Error bounds on the electron repulsion of H₂BLi

H₂BLi is planar (yz), with B–Li in that order along the twofold axis z. It has B–H = 1.22 Å, B–Li = 2.19 Å and ∠HBLi = 125°. Ĥ is the Coulomb Hamiltonian of 6 electrons (4 more are frozen) in 10 orbitals: 3a₁² 1b₂² 4a₁² of Hartree–Fock (RHF) in cc-pVDZ, and the span of their 7 most occupied MP2 natural virtuals. Its rounded integrals define a finite-basis problem, not the continuum one. Energies are in mEh, with totals counted from E(RHF) = −33.214 Eh. The Fock levels are 3a₁ −605 (48% on B), 1b₂ −412 (51% on H), 4a₁ −260 (67% on B), 1b₁ 206 (92% on B), 5a₁ 367 (66% on Li), 2b₂ 486, 3b₂ 574, 6a₁ 631 (50% on B), 2b₁ 705 and 7a₁ 757. Percentages are uncertified weights of orbitals on sets of like atoms and, below, of vectors in excitations i → a of the RHF determinant (only the largest are listed).

ψ is the lowest of 1338 ¹A₁ states (in C₂v), and A is the electron repulsion, Σ1/r_ij over pairs of the 6 active electrons (in Eh). Operators are projected on these states. Enclose ⟨A⟩ in ψ from the means E, a and standard deviations σ, Δ of Ĥ, A in trial states φ: the normalized Møller–Plesset wavefunctions through a given order. A sharp floor under the second level may be used. Bounds are rounded outwards. Widths are taken from the printed bounds; other table entries, intermediate steps and diagnostics use unrounded values.

As an exception, ratios quoted in the text come from the printed numbers. Bounds on sin θ and the margin after ± are rounded up, and the worst-case cos θ down.

On the ¹A₁ states, verified factorizations give A₋ = 3.48 ≤ A ≤ A₊ = 8.38. The determinant's Δ² = 0.964² is 40% 4a₁ → 5a₁, 24% 1b₂ → 3b₂ and 16% 3a₁ → 6a₁, and its σ² = 331² is 11% 3a₁ 1b₂ → 3b₂ 6a₁, 6.9% 1b₂ 4a₁ → 2b₂ 7a₁ and 6.8% 4a₁² → 5a₁². The second ¹A₁ level (89% 4a₁² → 1b₁²), rounded down, is β = 265. A verified Cholesky factorization of Ĥ − β plus a rank-one term proves that only ψ lies below it (this step needs the whole matrix, and is not timed below).

Write ψ = φ cos θ + χ sin θ, with χ ⊥ φ. Any admixture of levels above β adds to the spread of φ's energy, so (Temple, Eckart) tan θ ≤ σ/(β − E), which for order 1 is 103.0/(265 + 71.5): at worst, sin θ = 0.293 and cos θ = 0.9561. If B ⪰ 0 has mean b in φ, Cauchy–Schwarz gives ⟨B⟩ ≥ ⟨ψ|B|φ⟩²/b ≥ (b cos θ − Δ sin θ)²/b for a positive bracket (Weinhold). Here a = 5.273 and Δ = 0.8289. For B = A − 3.48 the bracket is 1.793×0.9561 − 0.8289×0.293 = 1.471, so ⟨A⟩ ≥ 3.48 + 1.471²/1.793 ≈ 4.68. For B = 8.38 − A the bracket is 3.107×0.9561 − 0.8289×0.293 = 2.728, so ⟨A⟩ ≤ 8.38 − 2.728²/3.107 ≈ 5.99. Without Δ, the bound a ± (A₊ − A₋) sin θ = 5.273 ± 1.44 is 2.2 times as wide.

The same steps for each trial state, with the milliseconds taken to find it, give:
φ | dimension | ms | E | σ | a | Δ | sin θ ≤ | lower | upper
RHF | 1 | <0.1 | 0.0 | 331 | 5.381 | 0.964 | 0.781 | 3.57 | 7.97
order 1 | 86 | 2 | −71.5 | 103 | 5.273 | 0.829 | 0.293 | 4.68 | 5.99
order 2 | 820 | 4 | −78.5 | 43.4 | 5.253 | 0.808 | 0.126 | 5.03 | 5.50
order 3 | 1338 | 6 | −79.7 | 19.5 | 5.247 | 0.804 | 0.0565 | 5.15 | 5.35
order 4 | 1338 | 8 | −80.0 | 9.32 | 5.244 | 0.803 | 0.0271 | 5.199 | 5.290
order 6 | 1338 | 11 | −80.1 | 2.46 | 5.243 | 0.803 | 0.00713 | 5.231 | 5.256
order 8 | 1338 | 15 | −80.1 | 0.744 | 5.2434 | 0.803 | 0.00216 | 5.2399 | 5.2469

The RHF value, 5.38062, is first excluded by order 3, and order 8 proves that correlation in this space lowers ⟨A⟩ by 0.1337 to 0.1408 Eh. The width at order 8 is 5.1% of 0.138, the distance from RHF's 5.381 to the uncertified true 5.243.

Diagonalization (uncertified) gives E₀ = −80.07 and ⟨A⟩ = 5.24340, and locates the slack. For some of the trial states, the table compares the bound on sin θ that an exact E₀ would allow with the true value, and then shows what the error χ is made of and how much it changes ⟨A⟩:
φ | E − E₀ | Eckart's √((E − E₀)/(β − E₀)) | true sin θ | χ | unsigned cosine of χ and (A − a)φ | linear term, sin 2θ ⟨χ, Aφ⟩ | ⟨A⟩ − a
order 1 | 8.6 | 0.16 | 0.098 | 79% doubles | 0.18 | −0.029 | −0.030
order 2 | 1.6 | 0.068 | 0.046 | 75% doubles | 0.13 | −0.0099 | −0.0099
order 3 | 0.34 | 0.032 | 0.023 | 76% doubles | 0.086 | −0.0032 | −0.0032
order 4 | 0.087 | 0.016 | 0.012 | 76% doubles | 0.045 | −0.00089 | −0.00088
order 6 | 0.0073 | 0.0047 | 0.0039 | 78% doubles | 0.0022 | −1.4×10⁻⁵ | −1.2×10⁻⁵

At order 2, the bound on sin θ is 2.7 times the truth: it allows for an error only 345 above E₀, while the root-mean-square excitation is 950. For order 2, (A − a)φ is 82% singles and χ mainly doubles, and taking the two as parallel overstates the linear term 7.7-fold.

With order 8's sin θ ≤ 0.00216, other observables are bounded too:
observable | range | RHF | a | Δ | lower | upper
kinetic energy, ½Σp² over the 6 active electrons (in Eh) | [2.28, 10.01] | 4.1506 | 4.2163 | 1.11 | 4.2115 | 4.2211
dipole moment μ_z, Σqz over all charges q, about the centre of nuclear charge (in D) | [−24.3, 26.8] | 5.641 | 5.604 | 5.69 | 5.579 | 5.629

Varying B–Li, with new orbitals, order 8 gives:
B–Li | β − E | σ | sin θ ≤ | range | a | Δ | lower | upper
1.90 Å | 335 | 1.00 | 0.00300 | [3.54, 8.46] | 5.3442 | 0.817 | 5.3392 | 5.3491
2.19 Å | 345 | 0.744 | 0.00216 | [3.48, 8.38] | 5.2434 | 0.803 | 5.2399 | 5.2469
2.60 Å | 333 | 0.545 | 0.00164 | [3.35, 8.27] | 5.1129 | 0.786 | 5.1103 | 5.1155
3.00 Å | 287 | 0.446 | 0.00156 | [3.21, 8.2] | 4.9993 | 0.774 | 4.9968 | 5.0017
3.50 Å | 230 | 0.561 | 0.00244 | [3.03, 8.17] | 4.8644 | 0.756 | 4.8606 | 4.8681

So ⟨A⟩ falls at each step from 1.90 Å to 3.50 Å.